Certified correlations of the spin-½ XXZ sawtooth chain

Each cell n ∈ ℤ has spins aₙ and bₙ of length ½ (ħ = 1), and

H = Σₙ [aˣₙbˣₙ + aʸₙbʸₙ + bˣₙaˣₙ₊₁ + bʸₙaʸₙ₊₁ + 0.5 (aᶻₙbᶻₙ + bᶻₙaᶻₙ₊₁ + aᶻₙaᶻₙ₊₁) + aˣₙaˣₙ₊₁ + aʸₙaʸₙ₊₁].

Bound the mean of O = aᶻₙbᶻₙ, averaged over n, in every ground state, and then other correlations.

Bounds are rounded outwards (lower ones down, upper ones up). Widths come from the printed bounds.

The spectrum of O runs from −0.25 to 0.25. A matrix-product state of bond dimension χ = 2 has energy at most U = −0.624999 per cell. A ground state of H is a trial state for H + tΣₙO, so if that operator's energy is at least L(t), then t⟨O⟩ ≥ L(t) − U.

For t = −0.25, that operator is the sum of the translates of

K = aˣ₁bˣ₁ + aʸ₁bʸ₁ + bˣ₁aˣ₂ + bʸ₁aʸ₂ + 0.25 aᶻ₁bᶻ₁ + 0.5 bᶻ₁aᶻ₂ + aˣ₁aˣ₂ + aʸ₁aʸ₂ + 0.5 aᶻ₁aᶻ₂.

The sectors of K begin at (2 − 3√17)/16 ≈ −0.6481 for total Sᶻ = ±½ and 0.3125 for ±3/2. So ⟨O⟩ ≤ (−0.649 + 0.624999)/(−0.25) ≤ 0.097.

Averaged over translations, any state's density matrix on the consecutive sites a₁, b₁, a₂, b₂, a₃, b₃, a₄, b₄ (written a₁…b₄) has equal marginals on its first and last six spins. Minimizing the energy over all such matrices, at round values of t picked with hindsight from the optimization below, gives:

t | L(t) | ⟨O⟩
−0.02 | −0.62510 | ≤ 0.006
−0.01 | −0.62505 | ≤ 0.006
−0.005 | −0.62503 | ≤ 0.007
10 | −3.126 | ≥ −0.251
20 | −5.626 | ≥ −0.251
50 | −13.126 | ≥ −0.251

With t optimized for each side (in places only coarsely), and shown rounded, the interval closes as follows. Each row rests on separate certificates, which are not printed. At infinite t, H drops out, which leaves a bound on O alone, such as an end of its spectrum. Widths are fractions of the operator's spectral range.

best cluster tried of each length, by L(0) | L(0) | best t found (lower, upper) | ⟨O⟩ | width | time
a₁b₁a₂ | −0.625001 | ∞, −0.0052 | −0.25 to 0.084 | 67% | 0.07 s
a₁…b₂ | −0.625001 | ∞, −0.0052 | −0.25 to 0.084 | 67% | 0.1 s
a₁…a₃ | −0.625001 | ∞, −0.0061 | −0.25 to 0.017 | 53% | 0.2 s
a₁…b₃ | −0.625001 | ∞, −0.0068 | −0.25 to 0.017 | 53% | 0.2 s
a₁…a₄ | −0.625001 | ∞, −0.0052 | −0.25 to 0.005 | 51% | 0.4 s
a₁…b₄ | −0.625001 | ∞, −0.0052 | −0.25 to 0.005 | 51% | 1 s

Without any U, a₁…b₄ allows −0.25 to 0.25; with U = −0.291 (χ = 1), −0.25 to 0.235.

The same method bounds other means. The last two columns, from the density matrix that gives L(0) and from the trial state, are uncertified.

operator | spectral range | proved on a₁…b₄ | width | at L(0) | trial state
aˣₙbˣₙ + aʸₙbʸₙ | 1 | −0.5 to 0.009 | 51% | −0.135 | −0.500
bˣₙaˣₙ₊₁ + bʸₙaʸₙ₊₁ | 1 | −0.5 to 0.009 | 51% | −0.336 | 0.000
aᶻₙbᶻₙ | 0.5 | −0.25 to 0.005 | 51% | −0.068 | −0.250
bᶻₙaᶻₙ₊₁ | 0.5 | −0.25 to 0.005 | 51% | −0.168 | 0.000

The signs of ⟨aˣₙbˣₙ + aʸₙbʸₙ⟩, ⟨bˣₙaˣₙ₊₁ + bʸₙaʸₙ₊₁⟩, ⟨aᶻₙbᶻₙ⟩ and ⟨bᶻₙaᶻₙ₊₁⟩ stay open.